Four protons and four neutrons in the 0g9/2 shell with a delta force: bounds on the lowest I = 2, T = 0 level

Four protons and four neutrons occupy one j = 9/2 orbit, a finite basis of 20 states, as in the simplest model of ⁸⁸Ru on a ⁸⁰Zr core. In MeV,
H = −2 n₀ − 2.06 n₁ − 0.48 n₂ − 0.9 n₃ − 0.25 n₄ − 0.73 n₅ − 0.15 n₆ − 0.8 n₇ − 0.08 n₈ − 1.45 n₉,
where n_J counts the pairs of angular momentum J = 0, …, 9 (isospin 1 for even J, 0 for odd). The pair energies are those of an attractive contact force whose spin-triplet strength is 2 times its singlet strength, scaled and rounded. Bound E, the lowest of the 41 levels with total spin I = 2 and isospin T = 0.

Bounds are rounded outwards (lower ones down, upper ones up), and the certificate's collected terms down. Gaps and percentages come from the printed numbers.

⟨H⟩ depends only on the mean n_J ≥ 0, so minimizing it under any conditions that every state obeys bounds E from below. There are 8·7/2 = 28 pairs, so E ≥ 28·(−2.06) = −57.68. Written as a sum over pairs, T² fixes Y = n₀ + n₂ + n₄ + n₆ + n₈ at T(T + 1)/2 + 3·8·6/8 = 18. Likewise I² fixes X = 2 n₁ + 6 n₂ + 12 n₃ + 20 n₄ + 30 n₅ + 42 n₆ + 56 n₇ + 72 n₈ + 90 n₉ at I(I + 1) + 8·6·j(j + 1) = 6 + 1188 = 1194. These sum rules give −42.66, at n₀ = 167/12, n₈ = 49/12 and n₉ = 10.

The square of the rank-k multipole operator (k = 2, …, 9) can't be negative. Recoupled into pairs, it is G_k = 8 + 2 Σ R_k(J) n_J ≥ 0, with R_k(J) = −10(−1)^J{9/2 9/2 J; 9/2 9/2 k} (a 6j symbol). The isovector one (k ≥ 1) is G′_k = 24 + 2 (Σ_(J even) − 3 Σ_(J odd)) R_k(J) n_J ≥ 0. The SO(5) quasi-spin Casimir gives n₀ = [(8 − v)(18 − v)/4 + t(t + 1)]/10 at seniority v and reduced isospin t. State counting allows (v, t) = (2, 1), (4, 2), (4, 0), (6, 1) and (8, 0), with n₀ = 13/5, 2, 7/5, 4/5 and 0, so n₀ ≤ 13/5.

Of these 18 inequalities the minimum violates ten. Each step imposes the violated one that raises the bound most. Only the closest runners-up are named, and bounds come from the unrounded minima.
1. Imposing n₀ ≤ 13/5 gives E ≥ −26.59, at n₀ = 13/5, n₁ ≈ 9.26, n₈ = 77/5 and n₉ ≈ 0.741. In its place, G₅ (which was −21) would give −31.04, G₇ (which was −20) would give −32.99 and G₉ (which was −20) would give −34.22.
2. G₃ = 8 − (6006 n₀ + 4550 n₁ + 2093 n₂ − 555 n₃ − 2429 n₄ − 2709 n₅ − 1120 n₆ + 1568 n₇ + 2940 n₈ − 1764 n₉)/3003 is −25.9 there. Imposing G₃ ≥ 0 gives E ≥ −25.61, at n₀ = 13/5, n₂ ≈ 11.26, n₆ = 179/75, n₈ ≈ 1.75 and n₉ = 10. In its place, G′₉ (which was −27) would give −25.99, G′₂ (which was −28) would give −26.08 and G₅ (which was −12) would give −26.19.
3. G′₁ = 24 − (198 n₀ − 570 n₁ + 174 n₂ − 450 n₃ + 118 n₄ − 234 n₅ + 30 n₆ + 78 n₇ − 90 n₈ + 486 n₉)/99 is −49.2 there. Imposing G′₁ ≥ 0 gives E ≥ −25.09, at n₀ = 13/5, n₁ ≈ 3.46, n₂ ≈ 3.46, n₆ = 9.395, n₈ ≈ 2.54 and n₉ ≈ 6.54. In its place, G₉ (which was −9.5) would give −25.26.
4. G′₂ = 24 + (66 n₀ − 174 n₁ + 43 n₂ − 69 n₃ + n₄ + 57 n₅ − 32 n₆ + 96 n₇ − 12 n₈ − 108 n₉)/33 is −16.0 there. Imposing G′₂ ≥ 0 gives E ≥ −23.77, at n₀ = 13/5, n₁ ≈ 2.55, n₂ ≈ 3.13, n₄ ≈ 5.85, n₅ ≈ 1.34, n₈ ≈ 6.43 and n₉ ≈ 6.11. In its place, G′₉ (which was −2.2) would give −24.58.
5. G₅ = 8 − (858 n₀ + 338 n₁ − 247 n₂ − 387 n₃ − 17 n₄ + 339 n₅ + 104 n₆ − 376 n₇ + 204 n₈ − 36 n₉)/429 is −0.78 there. Imposing G₅ ≥ 0 gives E ≥ −23.75, at n₀ = 13/5, n₁ ≈ 2.73, n₂ ≈ 2.39, n₄ ≈ 6.79, n₅ ≈ 0.632, n₇ ≈ 0.773, n₈ ≈ 6.23 and n₉ ≈ 5.86.
Now all 18 hold. For a certificate, subtract the conditions with rounded multipliers, collect terms, and give all 28 pairs the lowest coefficient:
H ≥ H − 1.272 (13/5 − n₀) − 0.1739 G₃ − 0.06713 G′₁ − 0.1316 G′₂ − 0.01967 G₅ − 1.019 (Y − 18) − 0.007728 (X − 1194)
≥ 17.9439 − 1.4888 n₀ − 1.4891 n₁ − 1.4890 n₂ − 1.0726 n₃ − 1.4890 n₄ − 1.4892 n₅ − 1.4058 n₆ − 1.4892 n₇ − 1.4890 n₈ − 1.4891 n₉
≥ 17.9439 − 28·1.4892 ≥ −23.76. The unrounded certificate, which isn't printed, proves the stronger −23.75.
Leaving out one group at a time, the linear program falls to −25.26 without the G′_k, to −24.10 without seniority and to −24.09 without the odd-rank G_k, and can spare the even-rank G_k.

Trial states in this sector bound E from above. One of greatest G₂, with n_J ≈ 1.71, 1.13, 3.78, 1.59, 4.86, 1.13, 1.61, 1.10, 6.04, 5.05, gives E ≤ −19.95. The best I = 2, T = 0 vector in 2,486 determinants (60 ms), with n_J ≈ 2.30, 1.15, 3.31, 1.23, 3.84, 1.27, 3.03, 1.61, 5.53, 4.74, gives E ≤ −20.59. The best vector's excess of 3.17 MeV over −23.76 comes from the certificate's terms (multiplier times value in the unrounded state), led by 0.1316·10.8 for G′₂ (45%), 0.4166·1.23 for n₃ (16%), 1.272·0.304 for (13/5 − n₀) (12%), 0.1739·1.51 for G₃ (8%) and 0.06713·3.83 for G′₁ (8%).

For O of the form a†a†a† (T1) or a†a†a (T2), the three-body terms of O†O + OO† ≥ 0 cancel, which leaves 49 matrix conditions on the n_J, of size ≤ 10. Step 5 violates 30, above all T2 at rank 1/2 and isospin 1/2. That one implies −32 n₀ − 84 n₁ + 40 n₂ + 97 n₃ + 14 n₄ + 42 n₅ + 19 n₆ + 23 n₇ − 22 n₈ + 4 n₉ ≥ 0, where step 5 has −191, and this cut alone gives −23.33. With all 49, a minimum (uncertified) has n_J ≈ 2.60, 1.56, 2.94, 0.87, 3.74, 1.16, 3.25, 1.57, 5.46, 4.83.
conditions | E ≥ | gap | time
sum rules | −42.66 | 388% | <1 ms
linear program | −23.75 | 56% | 2 ms
+ T1 | −23.47 | 51% | 20 ms
+ T2 | −21.59 | 18% | 50 ms
Gaps to the upper bound are shares of the 5.69 MeV of binding below −14.90, the mean energy of all T = 0 states. So −21.59 ≤ E ≤ −20.59 MeV, with the lower bound from the T2 row, whose own certificate isn't printed.

Nearby spins have these numbers of levels, two lower bounds and upper bound.
I | levels | linear program | + T1, T2 | E ≤
0 | 16 | −24.16 | −21.79 | −21.65
1 | 14 | −21.41 | −19.53 | −16.92
2 | 41 | −23.75 | −21.59 | −20.59
3 | 39 | −22.93 | −21.09 | −18.72
4 | 62 | −23.64 | −21.48 | −19.85
5 | 54 | −22.79 | −20.97 | −19.01
6 | 72 | −23.47 | −21.29 | −19.54
7 | 60 | −22.59 | −20.77 | −18.81
The lowest T = 0 level lies at or below −21.65. Run on all 24 possible spins, listed or not, the linear program leaves I = 0, 2, 3, 4, 5, 6, 7, 8, 9, 10 or 12 for it, the least bound among the rest being −21.41 at I = 1. Adding T1 and T2 proves that I = 0, the least bound among the rest being −21.59 at I = 2.